Stability against breakup of a biexciton with hole masses 3 and 1 and electron masses 1.5 and 1

Four point charges move in continuous three-dimensional space, with H = Σ pᵢ²/2mᵢ + Σᵢ<ⱼ qᵢqⱼ/rᵢⱼ and ħ = 1. Particles 1 to 4 have charges +1, −1, +1, −1 and masses 3, 1.5, 1, 1. E is the bottom of the spectrum, at zero total momentum. Labels such as 12 name groups of particles. Is there a bound state, and by how much?

All bounds are rounded outwards (lower ones down, upper ones up), with T and the required −V rounded up. Percentages come from the printed numbers and, except the first trial function's, are rounded down.

By the HVZ theorem the continuum starts at the lowest breakup into two fragments. A trial energy proves binding only against lower bounds on those. A fragment with no attraction counts as 0, and a pair with attraction −g/r and ν = 1/mᵢ + 1/mⱼ has −g²/(2ν). Triples are bounded below by a verified local energy (Barta) or by their pairs. Upper bounds come from Gaussians or from their own breakups. Rounded outwards:
12: g = 1, ν = 1, energy −0.5
14: g = 1, ν = 4/3, energy −0.375
23: g = 1, ν = 5/3, energy −0.3
34: g = 1, ν = 2, energy −0.25
123: [−0.50084, −0.50000], not shown to be below its pair 12
124: [−0.50085, −0.50000], not shown to be below its pair 12
134: [−0.37583, −0.37500], not shown to be below its pair 14
234: [−0.30165, −0.30022], at least 0.073% below its pair 23

The breakups are:
fragments | their charges | energy
12 + 34 | 0, 0 | −0.75
14 + 23 | 0, 0 | −0.675
124 + 3 | −1, +1 | [−0.50085, −0.50000]
123 + 4 | +1, −1 | [−0.50084, −0.50000]
134 + 2 | +1, −1 | [−0.37583, −0.37500]
234 + 1 | −1, +1 | [−0.30165, −0.30022]
13 + 24 | +2, −2 | 0
The lowest is 12 + 34.

A first trial function is exp(−Σ aᵢⱼrᵢⱼ²), with a₁₂ = 0.28, a₁₄ = 0.0011, a₂₃ = 6.9×10⁻⁴, a₃₄ = 0.070 and the rest zero. Its kinetic energy is (3/2)Σaν ≈ (3/2)(0.28 × 1 + 0.0011 × 4/3 + 6.9×10⁻⁴ × 5/3 + 0.070 × 2) ≈ 0.634. Each ⟨1/r⟩ is √(8/(πΩ)), where Ω is the pair's resistance in a network of conductances aᵢⱼ: Ω₁₂ = 3.566, Ω₁₃ = 564.6, Ω₁₄ = 561.3, Ω₂₃ = 565.4, Ω₂₄ = 562.1, Ω₃₄ = 14.20. The potential energy is −0.8450 + 0.06716 − 0.06736 − 0.06711 + 0.06731 − 0.4235 ≈ −1.269. The total, about −0.635, is 15% short of −0.75000.

Sums of such Gaussians, with every aᵢⱼ locally optimized as a random search adds terms, under a growing cap on their widths, give in ball arithmetic the upper bounds U. Margins are relative, and rounded down.
Gaussians | U | margin below −0.75000 | seconds
1 | −0.633 | −15.6% | 0.07
3 | −0.723 | −3.60% | 0.2
8 | −0.746 | −0.534% | 0.7
20 | −0.74918 | −0.110% | 1.5
60 | −0.75152 | 0.202% | 3.2
200 | −0.75215 | 0.286% | 11
With one Gaussian, this search didn't improve on the function above.

U first passes −0.75000 with 60 Gaussians. The system is bound, by at least 0.00215. A separate splitting of H into triples gives E ≥ −0.8345, so the binding energy is at most 0.0845.

In the last trial state (⟨1/r⟩ is rounded so as to raise the energy, and ⟨r⟩ is uncertified):
pairs | qᵢqⱼ | ⟨1/r⟩ | ⟨r⟩ | ⟨r⟩ of the pair alone
12 | −1 | 0.93546 | 1.67 | 1.50
13 | +1 | 0.21061 | 8.01 | –
14 | −1 | 0.26937 | 7.77 | 2.00
23 | −1 | 0.24293 | 7.93 | 2.50
24 | +1 | 0.21337 | 8.01 | –
34 | −1 | 0.48051 | 3.11 | 3.00
Its potential energy is thus V ≤ −1.5042, and its kinetic energy is found to be T ≤ 0.48459/m₁ + 0.46431/m₂ + 0.13467/m₃ + 0.14642/m₄. For other masses the same state, best dilated, gives E ≤ −V²/(4T). That proves binding if it's below each breakup whose fragments don't have opposite charges, since a 1/r tail binds any that do. For example:
change | T | E ≤ | those breakups ≥ | verdict
m₁ × 0.8 | 0.79255 | −0.7137 | −0.7116 (12 + 34) | bound
m₁ × 1.25 | 0.71986 | −0.7857 | −0.7858 (12 + 34) | undecided
m₂ × 0.8 | 0.82955 | −0.6818 | −0.6786 (12 + 34) | bound
m₂ × 1.25 | 0.69026 | −0.8194 | −0.8270 (12 + 34) | undecided
m₃ × 0.8 | 0.78583 | −0.7198 | −0.7223 (12 + 34) | undecided
m₃ × 1.25 | 0.72523 | −0.7799 | −0.7778 (12 + 34) | bound
m₄ × 0.8 | 0.78877 | −0.7171 | −0.7223 (12 + 34) | undecided
m₄ × 1.25 | 0.72288 | −0.7825 | −0.7778 (12 + 34) | bound
At the original masses it's enough that −V ≥ 1.5022 > √(4 × 0.75216 × 0.75000). The repulsions add up to at most 0.4240 and can only raise thresholds, so they could all be 0.47% stronger.

Suppose that only one level of the trial state's symmetry lay below ρ = −0.75000, which isn't proved. With the state's variance of 0.0218 and ρ − U ≥ 0.00215, Temple's inequality would give E ≥ −0.752154 − 0.0218/0.00215 ≥ −10.9, no better than −0.8345. A further calculation, which weights the residual by the inverse kinetic energy (Lehmann and Goerisch), would give −0.7789. Without the hypothesis, this shows only that some level lies between that value and ρ.